Kerr modes with frequency doubling on a graph of five sites and five bonds

The a are boson annihilation operators, with no limit on the numbers n = a†a. Enclose the lowest eigenvalue E₀ of
  (a) H = −4a₁†a₁ − 8a₂†a₂ − 8a₃†a₃ + 4a₄†a₄ − 4a₅†a₅ + 3a₁†²a₁² + a₂†²a₂² + a₃†²a₃² + 3a₄†²a₄² + a₅†²a₅² − (3a₁² + 2a₂² + 2a₃² + 6a₄² + 2a₅² + 2a₂†²a₁ + 2a₃†²a₁ + 3a₄†²a₂ + 3a₄†²a₃ + 2a₅†²a₄ + h.c.)
  (b) H = −8a₁†a₁ + 6a₂†a₂ − 8a₃†a₃ − 8a₄†a₄ + 2a₁†²a₁² + a₂†²a₂² + 3a₃†²a₃² + 2a₄†²a₄² + 2a₅†²a₅² − (4a₁² + 4a₂² + 3a₃² + 3a₄² + 4a₅² + 2a₂†²a₁ + 6a₃†²a₁ + 2a₄†²a₂ + 2a₄†²a₃ + 2a₅†²a₄ + h.c.)
  (c) H = a₁†a₁ + 4a₂†a₂ − 2a₃†a₃ − 2a₄†a₄ − 2a₅†a₅ + 3a₁†²a₁² + a₂†²a₂² + a₃†²a₃² + 3a₄†²a₄² + 2a₅†²a₅² − (12a₄² + 6a₅² + 2a₂†²a₁ + a₃†²a₁ + a₄†²a₂ + a₄†²a₃ + 3a₅†²a₄ + h.c.)

Bounds are rounded outwards (lower ones down, upper ones up). Percentages come from the rounded numbers as printed.

(a) With |A|² = A†A, put each term that changes the n's into a square:
  (1/3)|6a₁ − a₂²|² = 12a₁†a₁ + (1/3)a₂†²a₂² − (2a₂†²a₁ + h.c.)
  (1/3)|6a₁ − a₃²|² = 12a₁†a₁ + (1/3)a₃†²a₃² − (2a₃†²a₁ + h.c.)
  |3a₂ − a₄²|² = 9a₂†a₂ + a₄†²a₄² − (3a₄†²a₂ + h.c.)
  |3a₃ − a₄²|² = 9a₃†a₃ + a₄†²a₄² − (3a₄†²a₃ + h.c.)
  (1/2)|4a₄ − a₅²|² = 8a₄†a₄ + (1/2)a₅†²a₅² − (2a₅†²a₄ + h.c.)
  (3/5)|−5 + a₁²|² = 15 + (3/5)a₁†²a₁² − (3a₁² + h.c.)
  (1/6)|−12 + a₂²|² = 24 + (1/6)a₂†²a₂² − (2a₂² + h.c.)
  (1/6)|−12 + a₃²|² = 24 + (1/6)a₃†²a₃² − (2a₃² + h.c.)
  (3/4)|−8 + a₄²|² = 48 + (3/4)a₄†²a₄² − (6a₄² + h.c.)
  (1/4)|−8 + a₅²|² = 16 + (1/4)a₅†²a₅² − (2a₅² + h.c.)
Since a†²a² = n(n − 1), what is left is −127 and a function of each whole number n:
  (12/5)n₁(n₁ − 1) − 28n₁ ≥ −96, at n₁ = 6
  (1/2)n₂(n₂ − 1) − 17n₂ ≥ −153, at n₂ = 17
  (1/2)n₃(n₃ − 1) − 17n₃ ≥ −153, at n₃ = 17
  (1/4)n₄(n₄ − 1) − 4n₄ ≥ −18, at n₄ = 8
  (1/4)n₅(n₅ − 1) − 4n₅ ≥ −18, at n₅ = 8
The squares are nonnegative, so adding all this gives E₀ ≥ −565.

For an upper bound, take coherent states with α = (2.4, 3.8, 3.8, 3.2, 3.2), which replace each a and a† by its α. Then ⟨H⟩ = −4·5.76 − 8·14.44 − 8·14.44 + 4·10.24 − 4·10.24 + 3·33.1776 + 208.5136 + 208.5136 + 3·104.8576 + 104.8576 − 6·5.76 − 4·14.44 − 4·14.44 − 12·10.24 − 4·10.24 − 4·34.656 − 4·34.656 − 6·38.912 − 6·38.912 − 4·32.768 = −507.2736.

Hence −565 ≤ E₀ ≤ −507.2736, a gap of 11% of the trial energy's depth below the vacuum (at 0).

(b) Take
  (1/2)|4a₁ − a₂²|² = 8a₁†a₁ + (1/2)a₂†²a₂² − (2a₂†²a₁ + h.c.)
  2|3a₁ − a₃²|² = 18a₁†a₁ + 2a₃†²a₃² − (6a₃†²a₁ + h.c.)
  (1/2)|4a₂ − a₄²|² = 8a₂†a₂ + (1/2)a₄†²a₄² − (2a₄†²a₂ + h.c.)
  (2/3)|3a₃ − a₄²|² = 6a₃†a₃ + (2/3)a₄†²a₄² − (2a₄†²a₃ + h.c.)
  |2a₄ − a₅²|² = 4a₄†a₄ + a₅†²a₅² − (2a₅†²a₄ + h.c.)
  (2/5)|−10 + a₁²|² = 40 + (2/5)a₁†²a₁² − (4a₁² + h.c.)
  (2/5)|−10 + a₂²|² = 40 + (2/5)a₂†²a₂² − (4a₂² + h.c.)
  (3/10)|−10 + a₃²|² = 30 + (3/10)a₃†²a₃² − (3a₃² + h.c.)
  (3/11)|−11 + a₄²|² = 33 + (3/11)a₄†²a₄² − (3a₄² + h.c.)
  |−4 + a₅²|² = 16 + a₅†²a₅² − (4a₅² + h.c.)
What is left is −159 and
  (8/5)n₁(n₁ − 1) − 34n₁ ≥ −198, at n₁ = 11
  (1/10)n₂(n₂ − 1) − 2n₂ ≥ −11, at n₂ = 10
  (7/10)n₃(n₃ − 1) − 14n₃ ≥ −77, at n₃ = 10
  (37/66)n₄(n₄ − 1) − 12n₄ ≥ −211/3, at n₄ = 11
  nothing on site 5
So E₀ ≥ −1546/3 ≥ −515.3334.

For an upper bound, take coherent states with α = (3.2, 3.2, 3.2, 3.2, 2.2). Then ⟨H⟩ = −8·10.24 + 6·10.24 − 8·10.24 − 8·10.24 + 2·104.8576 + 104.8576 + 3·104.8576 + 2·104.8576 + 2·23.4256 − 8·10.24 − 8·10.24 − 6·10.24 − 6·10.24 − 8·4.84 − 4·32.768 − 12·32.768 − 4·32.768 − 4·32.768 − 4·15.488 = −472.432.

Hence −515.3334 ≤ E₀ ≤ −472.432, a gap of 9.1% of the trial energy's depth below the vacuum (at 0).

(c) Take
  |2a₁ − a₂²|² = 4a₁†a₁ + a₂†²a₂² − (2a₂†²a₁ + h.c.)
  (1/3)|3a₁ − a₃²|² = 3a₁†a₁ + (1/3)a₃†²a₃² − (a₃†²a₁ + h.c.)
  (1/4)|4a₂ − a₄²|² = 4a₂†a₂ + (1/4)a₄†²a₄² − (a₄†²a₂ + h.c.)
  (1/3)|3a₃ − a₄²|² = 3a₃†a₃ + (1/3)a₄†²a₄² − (a₄†²a₃ + h.c.)
  |3a₄ − a₅²|² = 9a₄†a₄ + a₅†²a₅² − (3a₅†²a₄ + h.c.)
  (12/7)|−7 + a₄²|² = 84 + (12/7)a₄†²a₄² − (12a₄² + h.c.)
  (6/7)|−7 + a₅²|² = 42 + (6/7)a₅†²a₅² − (6a₅² + h.c.)
What is left is −126 and
  3n₁(n₁ − 1) − 6n₁ ≥ −6, at n₁ = 1
  nothing on site 2
  (2/3)n₃(n₃ − 1) − 5n₃ ≥ −12, at n₃ = 4
  (59/84)n₄(n₄ − 1) − 11n₄ ≥ −146/3, at n₄ = 8
  (1/7)n₅(n₅ − 1) − 2n₅ ≥ −8, at n₅ = 7
So E₀ ≥ −602/3 ≥ −200.6667.

For an upper bound, take coherent states with α = (1, 1.6, 2, 2.6, 2.8). Then ⟨H⟩ = 1 + 4·2.56 − 2·4 − 2·6.76 − 2·7.84 + 3 + 6.5536 + 16 + 3·45.6976 + 2·61.4656 − 24·6.76 − 12·7.84 − 4·2.56 − 2·4 − 2·10.816 − 2·13.52 − 6·20.384 = −185.9184.

Hence −200.6667 ≤ E₀ ≤ −185.9184, a gap of 7.9% of the trial energy's depth below the vacuum (at 0).